A trapped electron with 16 nuclei, in a field

An electron spin 1/2 has H = 400 Sᶻ + Σ A S·I (model values, MHz) with 8 × ¹⁹F (I = 1/2, A = 10) and 8 × ³⁵Cl (I = 3/2, A = 6). Bound the lowest energy E at M = Sᶻ + Σ Iᶻ = −23/2, −1/2 and 17/2.

Bounds are rounded outwards (lower ones down, upper ones up), and the pieces' minima and the coefficients in Hψ/ψ are rounded down. Gains and percentages come from the printed bounds.

A star of bonds has no sign problem, so by Perron–Frobenius each group's total spin K is maximal in the lowest state, K = (4, 12). Give each a piece A S·K + βSᶻ − μm, with m = Sᶻ + Kᶻ. These sum to H − μM if Σβ = 400 + μ, and then E ≥ μM + the sum of their minima. Their lower Breit–Rabi levels are −A/4 − μm − ½√(A²(K+½)² + 2Aβm + β²), or AK/2 ± β/2 − μm in the stretched states m = ±(K+½). With μ = 0, β = (213, 187) gives E ≥ −127.304 − 130.341 = −257.645 at every M.

Barta's bound is E ≥ min Hψ/ψ for any ψ > 0, with the off-diagonal elements made negative. View a group as 2K qubits with n up, and take ψ = Π zⁿ. To the diagonal energy, flip-flops add −Σ|A|z(2K − n)/2 with the electron up, and −Σ|A|n/(2z) with it down.

M = −23/2. The basis state Sᶻ = −1/2, Kᶻ = (1, −12) gives E ≤ −(400 + 10×1 − 6×12)/2 = −169. With μ = −4.9 the minima are:
  A = 10, β = 214.1, at m = −1/2: −2.5 − 2.45 − ½√(45² − 2141 + 214.1²) ≥ −111.865
  A = 6, β = 181, at m = −25/2 (stretched): 36 − 90.5 − 61.25 ≥ −115.750
So E ≥ −111.865 − 115.750 + 56.35 = −171.265. With z = (6.589, 1.087), Hψ/ψ is at least:
  electron up, Σn = 4: −197.824 + 37.945n₁ + 6.261n₂, least at (0, 4): −172.78
  electron down, Σn = 5: −144 − 5.759n₁ − 5.76n₂, least at (0, 5): −172.8
So E ≥ −172.8 by Barta. Diagonalizing 11 states certifies [−171.16957, −171.16956], with ⟨Kᶻ⟩ ≈ (0.55, −11.56).

M = −1/2. The basis state Sᶻ = −1/2, Kᶻ = (4, −4) gives E ≤ −(400 + 10×4 − 6×4)/2 = −208. With μ = −3.2 the minima are:
  A = 10, β = 81, at m = 7/2: −2.5 + 11.2 − ½√(45² + 5670 + 81²) ≥ −51.000
  A = 6, β = 315.8, at m = −9/2: −1.5 − 14.4 − ½√(75² − 17053.2 + 315.8²) ≥ −164.478
So E ≥ −51.000 − 164.478 + 1.6 = −213.878. With z = (6.2, 5.9), Hψ/ψ is at least:
  electron up, Σn = 15: −528.8 + 36n₁ + 20.7n₂, least at (0, 15): −218.3
  electron down, Σn = 16: −144 − 5.807n₁ − 3.509n₂, least at (8, 8): −218.528
So E ≥ −218.528 by Barta. Diagonalizing 18 states certifies [−212.3721, −212.3720], with ⟨Kᶻ⟩ ≈ (3.44, −3.45).

M = 17/2. The basis state Sᶻ = −1/2, Kᶻ = (4, 5) gives E ≤ −(400 + 10×4 + 6×5)/2 = −235. With μ = −2.7 the minima are:
  A = 10, β = 97, at m = 7/2: −2.5 + 9.45 − ½√(45² + 6790 + 97²) ≥ −60.549
  A = 6, β = 300.3, at m = 9/2: −1.5 + 12.15 − ½√(75² + 16216.2 + 300.3²) ≥ −156.698
So E ≥ −60.549 − 156.698 − 22.95 = −240.197. With z = (11.4, 19.7), Hψ/ψ is at least:
  electron up, Σn = 24: −1730.4 + 62n₁ + 62.1n₂, least at (8, 16): −240.8
  electron down, Σn = 25: −144 − 5.439n₁ − 3.153n₂, least at (8, 17): −241.113
So E ≥ −241.113 by Barta. Diagonalizing 17 states certifies [−238.5508, −238.5507], with ⟨Kᶻ⟩ ≈ (3.75, 5.24).

Each bound's distance from the upper end of E's enclosure, relative to that end's gain below the basis state. The last two bounds optimize a log ψ that is quadratic in the n's:
M | gain | pieces | Barta | quadratic, lower | quadratic, upper
−23/2 | 2.16956 | 4.4% | 75% | −171.1755 (0.27%) | −171.16943 (<0.01%)
−1/2 | 4.372 | 34% | 141% | −213.05 (16%) | −212.3656 (0.15%)
17/2 | 3.5507 | 46% | 72% | −239.04 (14%) | −238.5480 (0.076%)